Lehmann's and Ritz's bounds from two functions for a hindered plane rotor

(a) A plane rotor has H = −d²/dθ² + V with V = (1/5) cos θ − (1/5) cos 3θ, on 2π-periodic functions and in units of its rotational constant. E₀ < E₁ < … are its levels among states odd in θ. Enclose E₀ and E₁ with 2 × 2 matrices.
(b) As in (a), with V = (1/2) cos θ − (1/5) cos 3θ.
(c) As in (a), with V = 2 cos θ − (1/5) cos 3θ.

Bounds, including those on roots, are rounded outwards (lower ones down, upper ones up). Percentage gaps come from the rounded numbers as printed.

(a) Writing ψ = f(θ) sin θ turns H into −∇² + V on f, where ∇²f = f″ + 2f′ cot θ, with weight sin²θ, and V gains the constant 1. With c = cos θ ∈ [−1, 1] and the constant 1 included, V = −4c³/5 + 4c/5 + 1.

Without V, level n is n(n + 2). Since
  V − 3/5 = −4c³/5 + 4c/5 + 2/5 = (4/5)(c + 1/2)²(1 − c) + (1/5)(c + 1) ≥ 0
min–max gives E₂ ≥ 8 + 3/5 = 43/5.

Put K = H − 43/5, and take χ₁ = 1 and χ₂ = c. Then Kχ₁ = −4c³/5 + 4c/5 − 38/5 and Kχ₂ = −4c⁴/5 + 4c²/5 − 23c/5. Averaging over the normalized measure, ⟨cⁿ⁺²⟩/⟨cⁿ⟩ = (n + 1)/(n + 4) and odd moments vanish, so ⟨c²⟩ = 1/4, ⟨c⁴⟩ = 1/8, ⟨c⁶⟩ = 5/64 and ⟨c⁸⟩ = 7/128. Then
  A₁₁ = (χ₁, Kχ₁) = ⟨−4c³/5 + 4c/5 − 38/5⟩ = −38/5
  A₁₂ = (χ₁, Kχ₂) = ⟨−4c⁴/5 + 4c²/5 − 23c/5⟩ = −1/10 + 1/5 = 1/10
  A₂₂ = (χ₂, Kχ₂) = ⟨−4c⁵/5 + 4c³/5 − 23c²/5⟩ = −23/20
  B₁₁ = (Kχ₁, Kχ₁) = ⟨16c⁶/25 − 32c⁴/25 + 304c³/25 + 16c²/25 − 304c/25 + 1444/25⟩ = 1/20 − 4/25 + 4/25 + 1444/25 = 5781/100
  B₁₂ = (Kχ₁, Kχ₂) = ⟨16c⁷/25 − 32c⁵/25 + 244c⁴/25 + 16c³/25 − 244c²/25 + 874c/25⟩ = 61/50 − 61/25 = −61/50
  B₂₂ = (Kχ₂, Kχ₂) = ⟨16c⁸/25 − 32c⁶/25 + 184c⁵/25 + 16c⁴/25 − 184c³/25 + 529c²/25⟩ = 7/200 − 1/10 + 2/25 + 529/100 = 1061/200
and the overlaps are S = [[1, 0], [0, 1/4]]. A is negative definite, with determinant 873/100.

Write E = 43/5 − s. Ritz's det(A + sS) = 0 is 25s² − 305s + 873 = 0, with roots of at least 7.61327 and 4.58672. Lehmann's det(B + sA) = 0 is 174600s² − 2131110s + 6103873 = 0, with roots of at most 7.6146 and 4.59108. The latter is Ritz's method for 1/K on the vectors Kχ, and gives lower bounds on E₀ and E₁, since K has no third negative level.

So 0.98540 ≤ E₀ ≤ 0.98673 and 4.00892 ≤ E₁ ≤ 4.01328, gaps of 0.044% and 0.14% of the numerical spacing. The uncertified numerical values are 0.986056 and 4.010799.

(b) With c = cos θ ∈ [−1, 1] and the constant 1 included, V = −4c³/5 + 11c/10 + 1.

Without V, level n is n(n + 2). Since
  V − 1/2 = −4c³/5 + 11c/10 + 1/2 = (c + 2/3)²(119/120 − 4c/5) + (3/40)(c + 8/9)² ≥ 0
min–max gives E₂ ≥ 8 + 1/2 = 17/2.

Put K = H − 17/2, and take χ₁ = 1 and χ₂ = c. Then Kχ₁ = −4c³/5 + 11c/10 − 15/2 and Kχ₂ = −4c⁴/5 + 11c²/10 − 9c/2. Averaging over the normalized measure, ⟨cⁿ⁺²⟩/⟨cⁿ⟩ = (n + 1)/(n + 4) and odd moments vanish, so ⟨c²⟩ = 1/4, ⟨c⁴⟩ = 1/8, ⟨c⁶⟩ = 5/64 and ⟨c⁸⟩ = 7/128. Then
  A₁₁ = (χ₁, Kχ₁) = ⟨−4c³/5 + 11c/10 − 15/2⟩ = −15/2
  A₁₂ = (χ₁, Kχ₂) = ⟨−4c⁴/5 + 11c²/10 − 9c/2⟩ = −1/10 + 11/40 = 7/40
  A₂₂ = (χ₂, Kχ₂) = ⟨−4c⁵/5 + 11c³/10 − 9c²/2⟩ = −9/8
  B₁₁ = (Kχ₁, Kχ₁) = ⟨16c⁶/25 − 44c⁴/25 + 12c³ + 121c²/100 − 33c/2 + 225/4⟩ = 1/20 − 11/50 + 121/400 + 225/4 = 22553/400
  B₁₂ = (Kχ₁, Kχ₂) = ⟨16c⁷/25 − 44c⁵/25 + 48c⁴/5 + 121c³/100 − 66c²/5 + 135c/4⟩ = 6/5 − 33/10 = −21/10
  B₂₂ = (Kχ₂, Kχ₂) = ⟨16c⁸/25 − 44c⁶/25 + 36c⁵/5 + 121c⁴/100 − 99c³/10 + 81c²/4⟩ = 7/200 − 11/80 + 121/800 + 81/16 = 4089/800
and the overlaps are S = [[1, 0], [0, 1/4]]. A is negative definite, with determinant 13451/1600.

Write E = 17/2 − s. Ritz's det(A + sS) = 0 is 400s² − 4800s + 13451 = 0, with roots of at least 7.54029 and 4.4597. Lehmann's det(B + sA) = 0 is 2690200s² − 32329500s + 90808017 = 0, with roots of at most 7.54173 and 4.47579.

So 0.95827 ≤ E₀ ≤ 0.95971 and 4.02421 ≤ E₁ ≤ 4.04030, gaps of 0.047% and 0.52% of the numerical spacing. The uncertified numerical values are 0.958954 and 4.027373.

(c) With c = cos θ ∈ [−1, 1] and the constant 1 included, V = −4c³/5 + 13c/5 + 1.

Without V, level n is n(n + 2). Since
  V + 4/5 = −4c³/5 + 13c/5 + 9/5 = (c + 1)[(c + 1)(8/5 − 4c/5) + 1/5] ≥ 0
min–max gives E₂ ≥ 8 − 4/5 = 36/5.

Put K = H − 36/5, and take χ₁ = 1 and χ₂ = c. Then Kχ₁ = −4c³/5 + 13c/5 − 31/5 and Kχ₂ = −4c⁴/5 + 13c²/5 − 16c/5. Averaging over the normalized measure, ⟨cⁿ⁺²⟩/⟨cⁿ⟩ = (n + 1)/(n + 4) and odd moments vanish, so ⟨c²⟩ = 1/4, ⟨c⁴⟩ = 1/8, ⟨c⁶⟩ = 5/64 and ⟨c⁸⟩ = 7/128. Then
  A₁₁ = (χ₁, Kχ₁) = ⟨−4c³/5 + 13c/5 − 31/5⟩ = −31/5
  A₁₂ = (χ₁, Kχ₂) = ⟨−4c⁴/5 + 13c²/5 − 16c/5⟩ = −1/10 + 13/20 = 11/20
  A₂₂ = (χ₂, Kχ₂) = ⟨−4c⁵/5 + 13c³/5 − 16c²/5⟩ = −4/5
  B₁₁ = (Kχ₁, Kχ₁) = ⟨16c⁶/25 − 104c⁴/25 + 248c³/25 + 169c²/25 − 806c/25 + 961/25⟩ = 1/20 − 13/25 + 169/100 + 961/25 = 1983/50
  B₁₂ = (Kχ₁, Kχ₂) = ⟨16c⁷/25 − 104c⁵/25 + 188c⁴/25 + 169c³/25 − 611c²/25 + 496c/25⟩ = 47/50 − 611/100 = −517/100
  B₂₂ = (Kχ₂, Kχ₂) = ⟨16c⁸/25 − 104c⁶/25 + 128c⁵/25 + 169c⁴/25 − 416c³/25 + 256c²/25⟩ = 7/200 − 13/40 + 169/200 + 64/25 = 623/200
and the overlaps are S = [[1, 0], [0, 1/4]]. A is negative definite, with determinant 1863/400.

Write E = 36/5 − s. Ritz's det(A + sS) = 0 is 100s² − 940s + 1863 = 0, with roots of at least 6.5601 and 2.8398. Lehmann's det(B + sA) = 0 is 9315s² − 90708s + 193624 = 0, with roots of at most 6.5778 and 3.1601.

So 0.6222 ≤ E₀ ≤ 0.6399 and 4.0399 ≤ E₁ ≤ 4.3602, gaps of 0.50% and 9.0% of the numerical spacing. The uncertified numerical values are 0.62772 and 4.16941.